Completing the square for He₃H₂⁷⁺ as a piece of the body-centred cubic lattice

Nuclei 1–5, of charges 2, 1, 2, 2, 1, are fixed at (0,1,1), (1,0,0), (2,1,1), (2,3,1) and (3,2,2), in units of 1.5/√3. An electron in ℝ³, at distances r₁, …, r₅ from them, has H = −½Δ − 2/r₁ − 1/r₂ − 2/r₃ − 2/r₄ − 1/r₅ in atomic units. We bound its ground energy E from below by an inequality that holds point by point.

Bounds are rounded outwards (lower ones down, upper ones up), and the proved floor on W also leaves a small margin. Gaps, and the percentages of them closed, come from the printed numbers.

For any real vector field F, ‖∇ψ + Fψ‖² ≥ 0 shows that E is at least the infimum of W = V + ½div F − ½|F|², V being H's potential. With unit vectors uᵢ pointing away from the nuclei, div uᵢ = 2/rᵢ. So F = 2u₁ + u₂ + 2u₃ + 2u₄ + u₅ cancels V exactly, but reaches |F| = 8 far away and proves only E ≥ −32.

The point group C₂ makes the sites within {1,4} and {2,5} equivalent. The distances are
site | to 1 | to 2 | to 3 | to 4 | to 5
1 | 0 | 1.5 | 1.73 | 2.45 | 2.87
2 | 1.5 | 0 | 1.5 | 2.87 | 3
3 | 1.73 | 1.5 | 0 | 1.73 | 1.5

Keep those cusps but let F = Σ fᵢuᵢ weaken with tᵢ = rᵢ/(rᵢ + 1.5). Then V + ½div F = Σ [(fᵢ − Zᵢ)/rᵢ + ½uᵢ·∇fᵢ], Zᵢ being the charges. Tuning the coefficients, and then searching among round ones nearby, gives
f₁ = 2 − 3.5t₁ − 4t₁² + 4t₁t₂ + 2t₁t₃ + 1.5t₁t₄ − 1.5t₁t₅,
f₂ = 1 − 3.5t₂ − 6t₂² + 0.5t₂t₁ + 0.5t₂t₃ + 2.5t₂t₅,
f₃ = 2 − 2.5t₃ + 0.5t₃² + 3.5t₃(t₁+t₄) + 2.5t₃(t₂+t₅),
and the others by symmetry. Far away every t is 1, so Σ fᵢ = 2×0.5 + 2×(−5) + 12 = 3 and W = −4.5. At some nearer points, in floating point, with W from the two rounded columns before it:
point | all tᵢ | all fᵢ | V + ½div F | ½F² | W
centroid | 0.49 0.51 0.25 0.49 0.51 | 0.56 −1.53 2.89 0.56 −1.53 | −4.979 | 0.924 | −5.903
midway 1–2 | 0.33 0.33 0.49 0.63 0.65 | 1.15 −0.15 3.75 0.47 −2.95 | −4.973 | 0.823 | −5.796
midway 2–3 | 0.49 0.33 0.33 0.60 0.60 | 0.31 −0.20 3.27 0.44 −2.48 | −4.682 | 0.940 | −5.622
midway 1–3 | 0.37 0.45 0.37 0.56 0.59 | 1.10 −0.96 3.29 0.42 −2.18 | −5.139 | 0.217 | −5.356
midway 1–4 | 0.45 0.56 0.45 0.45 0.56 | 0.96 −1.83 3.66 0.96 −1.83 | −4.584 | 0.902 | −5.486
At a nucleus W stays finite, but can depend on the direction of approach: −5.93 ± 0.16 at 1, −4.86 ± 0.78 at 2 and −5.85 ± 0.29 at 3. The lowest value that a search finds is −6.279, at the distances 0.35, 1.4, 1.9, 2.6, 3.2 from the nuclei. Points prove nothing between them, so interval arithmetic covers space, up to symmetry, with about 100000 boxes, and proves W ≥ −6.29 in all of them and beyond. Hence E ≥ −6.29.

W is concave in the coefficients, so tuning them is a convex problem. The proved floors below come from unrounded coefficients, tuned with a penalty on their size and a margin far away to spare boxes; the last column is the optimum without those, on sample points and uncertified. If ten million boxes give no proof, the penalty is raised, and the table counts only the last try. Gaps are measured from the top of −5.837 ≤ E ≤ −5.803, which 11 Sturmian shells give in 3.5 s.
terms in fᵢ | coefficients | E ≥ | gap/(−E) | boxes | time | optimum
tᵢ | 3 | −9.45 | 63% | 4000 | 0.9 s | −9.32
up to tᵢ² | 6 | −8.19 | 41% | 200000 | 0.9 s | −8.12
up to tᵢ⁴ | 12 | −6.48 | 12% | 200000 | 1.4 s | −6.45
up to tᵢ², tᵢtⱼ | 16 | −6.19 | 6.7% | 1000000 | 8.6 s | −6.18
up to tᵢ³, tᵢtⱼ | 19 | −6.1 | 5.1% | 400000 | 3.9 s | −6.07
up to tᵢ⁴, tᵢtⱼ, tᵢ²tⱼ, tᵢtⱼ² | 42 | −5.92 | 2.0% | 5000000 | 29 s | −5.91

From the optimum −8.12, two more powers of tᵢ close 72% of the gap, and the products tᵢtⱼ instead close 84%. Leaving out one product and its symmetric partners lowers the optimum −6.18 to −6.32 for t₁t₃ (1.73 apart) and −6.30 for t₁t₂ (1.5 apart), but widens the fourth row's optimal gap by under a fifth for t₁t₄ (2.45 apart), t₁t₅ (2.87 apart), t₂t₃ (1.5 apart) or t₂t₅ (3 apart).